The transverse-field Ising model on a trivalent cage of 1 triangle, 3 quadrilaterals and 3 pentagons, at Γ = 1.5

With Pauli matrices on 10 sites, H = C − Γ Σ Xᵢ and C = Σ J ZᵢZⱼ over 15 bonds:
J = 2 on 1–2, 4–5, 6–7
J = 1 on 1–5, 1–6, 5–6
J = −1 on 2–3, 2–8, 3–4, 3–9, 4–10, 7–8, 7–10, 8–9, 9–10
Bound the lowest energy E₀.

Bounds are rounded outwards (lower ones down, upper ones up), and the values g(b) are rounded down before they are summed. Errors come from the printed bounds.

C is least, −12, in 14 configurations, such as {1,5,6} down, which frustrates 1–5, 1–6, 5–6. So −12 − 10×1.5 = −27 ≤ E₀ ≤ −15, the energy with every X = 1. Give each site half of its bonds' energy, of size at most ½Σ|J|. Xᵢ anticommutes with that, so E₀ ≥ −4×√(1.5² + 1.5²) − 6×√(1.5² + 2²) ≥ −23.486. That ignores frustration. Sharing out only 0.75C, and bounding the rest by C's minimum, E₀ ≥ −0.25×12 − 4×√(1.5² + 1.125²) − 6×√(1.5² + 1.5²) ≥ −23.228.

No off-diagonal element is positive, so E₀ ≥ min Hψ/ψ over configurations, for any ψ > 0 (Barta). Take ψ = r^(C/2) with r = 0.77. If flipping site i raises C by 2bᵢ, then Hψ/ψ = Σ g(bᵢ) with g(b) = −b/2 − 1.5×0.77ᵇ, which is at least −2.528 at b = 4, −2.185 at 3, −1.89 at 2, −1.655 at 1, −1.5 at 0, −1.449 at −1, −1.53 at −2, −1.786 at −3, −2.268 at −4. The worst configuration at each value of C:
C | configurations | down spins of the worst | Hψ/ψ
−12 | 14 | {1,5,6} | 3g(4) + 4g(3) + 3g(0) ≥ −20.824
−10 | 18 | {1,3,4,6} | 2g(4) + g(3) + 4g(2) + 2g(1) + g(−1) ≥ −19.56
−8 | 42 | {1} | 2g(4) + 4g(3) + 2g(0) + 2g(−2) ≥ −19.856
−6 | 92 | {1,4,6,9} | 3g(4) + 2g(2) + g(1) + g(0) + 2g(−1) + g(−3) ≥ −19.203
−4 | 108 | {1,2,5,6} | 2g(4) + 2g(3) + 2g(1) + 2g(0) + 2g(−4) ≥ −20.272
−2 | 156 | {3,6} | 2g(4) + 2g(3) + g(1) + 4g(−2) + g(−3) ≥ −18.987
0 | 172 | {} | 4g(3) + 3g(0) + 3g(−4) ≥ −20.044
2 | 138 | {1,2,5,6,9} | 2g(4) + g(1) + 2g(0) + 2g(−1) + g(−3) + 2g(−4) ≥ −18.931
4 | 126 | {1,2,4,5,6} | g(4) + g(3) + 2g(1) + g(0) + g(−1) + 4g(−4) ≥ −20.044
6 | 82 | {3} | 2g(3) + g(1) + g(0) + 2g(−2) + g(−3) + 3g(−4) ≥ −19.175
8 | 42 | {3,4,8} | g(2) + g(1) + g(0) + 2g(−1) + g(−2) + g(−3) + 3g(−4) ≥ −18.063
10 | 24 | {1,2,4,5,6,9} | g(4) + g(0) + 2g(−1) + 2g(−3) + 4g(−4) ≥ −19.57
12 | 8 | {1,2,4,5,6,7} | g(3) + 3g(−1) + 6g(−4) ≥ −20.14
18 | 2 | {1,2,4,5,6,7,9} | 4g(−3) + 6g(−4) ≥ −20.752
So Barta's bound is E₀ ≥ −20.824.

The eigenvector certifies −18.99565 ≤ E₀ ≤ −18.99564. It has mean X ≈ 0.74, and weight ≈ 0.35 on the 14 minima of C. Optimized Barta and Rayleigh bounds, with sizes counted after symmetry, and errors from that upper end relative to the 3.99564 that it gains below −15:
  log ψ ∝ C (1 parameter): −20.815 (46%) and −18.815 (4.5%)
  a weight per bond (4 parameters): −20.430 (36%) and −18.870 (3.1%)
  + ZᵢZⱼ at distance 2 (9 parameters): −19.483 (12%) and −18.978 (0.44%)
  + all ZᵢZⱼ (12 parameters): −19.344 (8.7%) and −18.984 (0.29%)
  + any function of each bᵢ (16 parameters): −19.183 (4.7%) and −18.9908 (0.12%)
Minimizing ⟨H⟩ subject only to ⟨O†O⟩ ≥ 0 needs no enumeration. It gives −19.564 (14%; 40 moments) with O spanned by 1 and single Paulis, −19.564 (14%; 79 moments) with bond ZZ too and −19.112 (2.9%; 456 moments, 0.3 s) with all bond strings.

The two simple lower bounds at other fields, each retuned, with wC shared out among the sites and the rest bounded by C's minimum:
Γ | w | anticommutation ≥ | r | Barta ≥ | E₀ ≤
0.25 | 0.1 | −13.89 | 0.51 | −12.94 | −12.60
1 | 0.5 | −19.49 | 0.708 | −17.18 | −15.71
3 | 1 | −35.05 | 0.861 | −33.61 | −32.00
10 | 1 | −101.64 | 0.9524 | −101.24 | −100.59